Local energies for two electrons on two triangles that share a side

The bonds ⟨ij⟩ are 1–2, 1–3, 2–3, 2–4, 3–4. An up and a down electron hop with amplitude −t, and have energy U on the same site and V on bonded sites. Enclose the lowest eigenvalue E₀ for
  (a) t = 1; U = 3; V = 2
  (b) t = 1; U = 3; V = −2
  (c) t = 3; U = 8; V = −1

Bounds are rounded outwards (lower ones down, upper ones up). Percentages come from the rounded numbers as printed.

(a) Let ψ depend on the particles' sites, in the order named. No off-diagonal element is positive, so by Perron–Frobenius some ground state is nonnegative and has every symmetry. Up to the site permutations (1 4) and (2 3), and exchanging the electrons, the amplitudes (with their weights) are ψ₁ on [1,1] (2), ψ₂ on [1,2] (8), ψ₃ on [1,4] (2), ψ₄ on [2,2] (2), ψ₅ on [2,3] (2). The weight w counts the configurations that share an amplitude. H is symmetric for the squared norm Σ wψ², and ⟨H⟩ = Σ wψ(Hψ)/Σ wψ². On the amplitudes, H acts as
  (Hψ)₁ = 3ψ₁ − 4ψ₂
  (Hψ)₂ = −ψ₁ + ψ₂ − ψ₃ − ψ₄ − ψ₅
  (Hψ)₃ = −4ψ₂
  (Hψ)₄ = −4ψ₂ + 3ψ₄ − 2ψ₅
  (Hψ)₅ = −4ψ₂ − 2ψ₄ + 2ψ₅
The row sums are −1, −3, −4, −3, −4, so E₀ ≥ −4 (Gershgorin).

For any positive ψ, the lowest level is a weighted average of the entry-by-entry ratios Hψ/ψ, as the overlap of ψ with that nonnegative ground state shows. So the least ratio is a lower bound (Barta), while ⟨H⟩ is an upper bound. ψ = (4, 5, 6, 5, 6) gives Hψ = (−8, −16, −20, −17, −18), with ratios of about −2, −3.2, −3.33, −3.4, −3. The least gives E₀ ≥ −17/5 = −3.4, and ⟨H⟩ = (−64 − 640 − 240 − 170 − 216)/(32 + 200 + 72 + 50 + 72) = −665/213 ≤ −3.1220.

ψ = (10, 15, 19, 16, 18) gives Hψ = (−30, −48, −60, −48, −56), with ratios of about −3, −3.2, −3.16, −3, −3.11. The least gives E₀ ≥ −16/5 = −3.2, and ⟨H⟩ = (−600 − 5760 − 2280 − 1536 − 2016)/(200 + 1800 + 722 + 512 + 648) = −2032/647 ≤ −3.1406.

ψ = (36, 55, 70, 57, 65) gives Hψ = (−112, −173, −220, −179, −204), with ratios of about −3.11, −3.15, −3.14, −3.14, −3.14. The least gives E₀ ≥ −173/55 ≥ −3.1455, and ⟨H⟩ = (−8064 − 76120 − 30800 − 20406 − 26520)/(2592 + 24200 + 9800 + 6498 + 8450) = −5397/1718 ≤ −3.1414.

Hence −3.1455 ≤ E₀ ≤ −3.1414, a gap of 0.13% of the trial energy's depth below the best unsymmetrized configuration (at 0). Numerically (uncertified) E₀ ≈ −3.14145, so the lower bound has 99% of the slack.

(b) Now
  (Hψ)₁ = 3ψ₁ − 4ψ₂
  (Hψ)₂ = −ψ₁ − 3ψ₂ − ψ₃ − ψ₄ − ψ₅
  (Hψ)₃ = −4ψ₂
  (Hψ)₄ = −4ψ₂ + 3ψ₄ − 2ψ₅
  (Hψ)₅ = −4ψ₂ − 2ψ₄ − 2ψ₅
The row sums are −1, −7, −4, −3, −8, so E₀ ≥ −8.

ψ = (2, 4, 3, 3, 5) gives Hψ = (−10, −25, −16, −17, −32), with ratios of about −5, −6.25, −5.33, −5.67, −6.4. The least gives E₀ ≥ −32/5 = −6.4, and ⟨H⟩ = (−40 − 800 − 96 − 102 − 320)/(8 + 128 + 18 + 18 + 50) = −679/111 ≤ −6.1171.

ψ = (7, 15, 10, 11, 20) gives Hψ = (−39, −93, −60, −67, −122), with ratios of about −5.57, −6.2, −6, −6.09, −6.1. The least gives E₀ ≥ −31/5 = −6.2, and ⟨H⟩ = (−546 − 11160 − 1200 − 1474 − 4880)/(98 + 1800 + 200 + 242 + 800) = −963/157 ≤ −6.1337.

ψ = (29, 66, 43, 48, 87) gives Hψ = (−177, −405, −264, −294, −534), with ratios of about −6.10, −6.14, −6.14, −6.125, −6.14. The least gives E₀ ≥ −264/43 ≥ −6.1396, and ⟨H⟩ = (−10266 − 213840 − 22704 − 28224 − 92916)/(1682 + 34848 + 3698 + 4608 + 15138) ≤ −6.1351.

Hence −6.1396 ≤ E₀ ≤ −6.1351, a gap of 0.11% of the trial energy's depth below the best unsymmetrized configuration (at −2). Numerically E₀ ≈ −6.13516, so the lower bound has 99% of the slack.

(c) Now
  (Hψ)₁ = 8ψ₁ − 12ψ₂
  (Hψ)₂ = −3ψ₁ − 4ψ₂ − 3ψ₃ − 3ψ₄ − 3ψ₅
  (Hψ)₃ = −12ψ₂
  (Hψ)₄ = −12ψ₂ + 8ψ₄ − 6ψ₅
  (Hψ)₅ = −12ψ₂ − 6ψ₄ − ψ₅
The row sums are −4, −16, −12, −10, −19, so E₀ ≥ −19.

ψ = (1, 2, 2, 2, 3) gives Hψ = (−16, −32, −24, −26, −39), with ratios −16, −16, −12, −13, −13. The least gives E₀ ≥ −16, and ⟨H⟩ = (−32 − 512 − 96 − 104 − 234)/(2 + 32 + 8 + 8 + 18) = −489/34 ≤ −14.3823.

ψ = (8, 15, 13, 13, 19) gives Hψ = (−116, −219, −180, −190, −277), with ratios of about −14.5, −14.6, −13.85, −14.62, −14.58. The least gives E₀ ≥ −190/13 ≥ −14.6154, and ⟨H⟩ = (−1856 − 26280 − 4680 − 4940 − 10526)/(128 + 1800 + 338 + 338 + 722) ≤ −14.5165.

ψ = (38, 70, 58, 61, 89) gives Hψ = (−536, −1018, −840, −886, −1295), with ratios of about −14.11, −14.54, −14.48, −14.52, −14.55. The least gives E₀ ≥ −1295/89 ≥ −14.5506, and ⟨H⟩ = (−40736 − 570080 − 97440 − 108092 − 230510)/(2888 + 39200 + 6728 + 7442 + 15842) ≤ −14.5195.

Hence −14.5506 ≤ E₀ ≤ −14.5195, a gap of 0.23% of the trial energy's depth below the best unsymmetrized configuration (at −1). Numerically E₀ ≈ −14.5199, so the lower bound has 99% of the slack.